Energy bounds for the spin-½ Heisenberg chain with Fibonacci bonds

An infinite chain has spins Sₙ of length ½ (ħ = 1). A bond of type A adds 0.75 Sₙ·Sₙ₊₁ to H, and one of type B adds Sₙ·Sₙ₊₁. The letters are those of the infinite word that A → AB, B → A generates. Bound the ground-state energy per site, e.

Bounds are rounded outwards (lower ones down, upper ones up). Gaps come from the printed bounds.

The word begins ABAABABAABAABABAABABAABA. The letter counts transform by [[1, 1], [1, 0]], with leading eigenvalue (1 + √5)/2, so A and B have frequencies (−1 + √5)/2 and (3 − √5)/2. Counting longer words in the substituted ones gives theirs likewise. Share each term equally among the windows of three spins that hold it. H is the sum of the windows' operators, so e is at least the mean of their lowest levels.

bonds | frequency | operator | lowest level
AA | −2 + √5 | 0.375 S₁·S₂ + 0.375 S₂·S₃ | −0.375
AB | (3 − √5)/2 | 0.375 S₁·S₂ + 0.5 S₂·S₃ | −(7 + 2√13)/32 ≈ −0.4441
BA | (3 − √5)/2 | 0.5 S₁·S₂ + 0.375 S₂·S₃ | −(7 + 2√13)/32 ≈ −0.4441

So e ≥ −0.4278.

On four spins equal shares give −0.4579. Shares may depend on the word, if they still add up along the chain. These optimized and rounded ones do better:

bonds | frequency | operator | lowest level
AAB | −2 + √5 | 0.1 S₁·S₂ + 0.65 S₂·S₃ + 0.5 S₃·S₄ | −(25 + 2√157)/80 ≈ −0.6257
ABA | (3 − √5)/2 | 0 | 0
BAA | −2 + √5 | 0.5 S₁·S₂ + 0.65 S₂·S₃ + 0.1 S₃·S₄ | −(25 + 2√157)/80 ≈ −0.6257
BAB | (7 − 3√5)/2 | 0.5 S₁·S₂ + 0.75 S₂·S₃ + 0.5 S₃·S₄ | −(7 + 2√13)/16 ≈ −0.8882

So e ≥ −0.4251.

On five spins equal shares give −0.4127. These optimized and rounded ones do better:

bonds | frequency | operator | lowest level
AABA | −2 + √5 | 0.1 S₁·S₂ + 0.25 S₂·S₃ + 0.35 S₃·S₄ + 0.15 S₄·S₅ | −0.3998
ABAA | −2 + √5 | 0.15 S₁·S₂ + 0.35 S₂·S₃ + 0.25 S₃·S₄ + 0.1 S₄·S₅ | −0.3998
ABAB | (7 − 3√5)/2 | 0.15 S₁·S₂ + 0.35 S₂·S₃ + 0.25 S₃·S₄ + 0.15 S₄·S₅ | −0.4269
BAAB | −2 + √5 | 0.15 S₁·S₂ + 0.25 S₂·S₃ + 0.25 S₃·S₄ + 0.15 S₄·S₅ | −0.3743
BABA | (7 − 3√5)/2 | 0.15 S₁·S₂ + 0.2 S₂·S₃ + 0.35 S₃·S₄ + 0.15 S₄·S₅ | −0.4123

So e ≥ −0.3996.

From above, cut the chain into blocks in symmetrized ground states, so that cut bonds average to zero. For example, open blocks have ground energies −0.563 for A, −0.750 for B, −1.385 for AAB, −1.286 for ABA and −1.563 for BAB. Optimized cuts give e ≤ −0.320 for blocks of up to 2 spins, −0.348 for 4, −0.358 for 6, −0.365 for 8, −0.367 for 10, −0.368 for 12 and −0.370 for 14. With up to six, the main blocks are ABABA (26% of the spins), BAB (22%) and BAABA (21%). After 15 substitutions A and B become blocks of 1597 and 987 spins that tile the chain with the frequencies of A and B. On them, matrix-product states of bond dimension 16 have energies of at most −605.39 and −374.22, so the mean energy over the mean length gives e ≤ −0.379.

In the optimized lower bounds below, each window may pass to the next any operator on their common spins, which can beat the shares printed above. A gap is the distance to −0.379, as a fraction of |e| ≈ 0.379.

spins | words | equal shares | gap | optimized | gap | time
3 | 3 | −0.4278 | 13% | −0.4278 | 13% | 0.05 s
4 | 4 | −0.4579 | 21% | −0.425 | 12% | 0.1 s
5 | 5 | −0.4127 | 8.9% | −0.3992 | 5.3% | 0.3 s
6 | 6 | −0.425 | 12% | −0.397 | 4.7% | 0.6 s
7 | 7 | −0.405 | 6.9% | −0.390 | 2.9% | 0.8 s
8 | 8 | −0.412 | 8.7% | −0.390 | 2.9% | 2 s

Hence −0.390 ≤ e ≤ −0.379. The lower bound comes from the optimized windows of seven spins in this table, by a separate certificate that is not printed.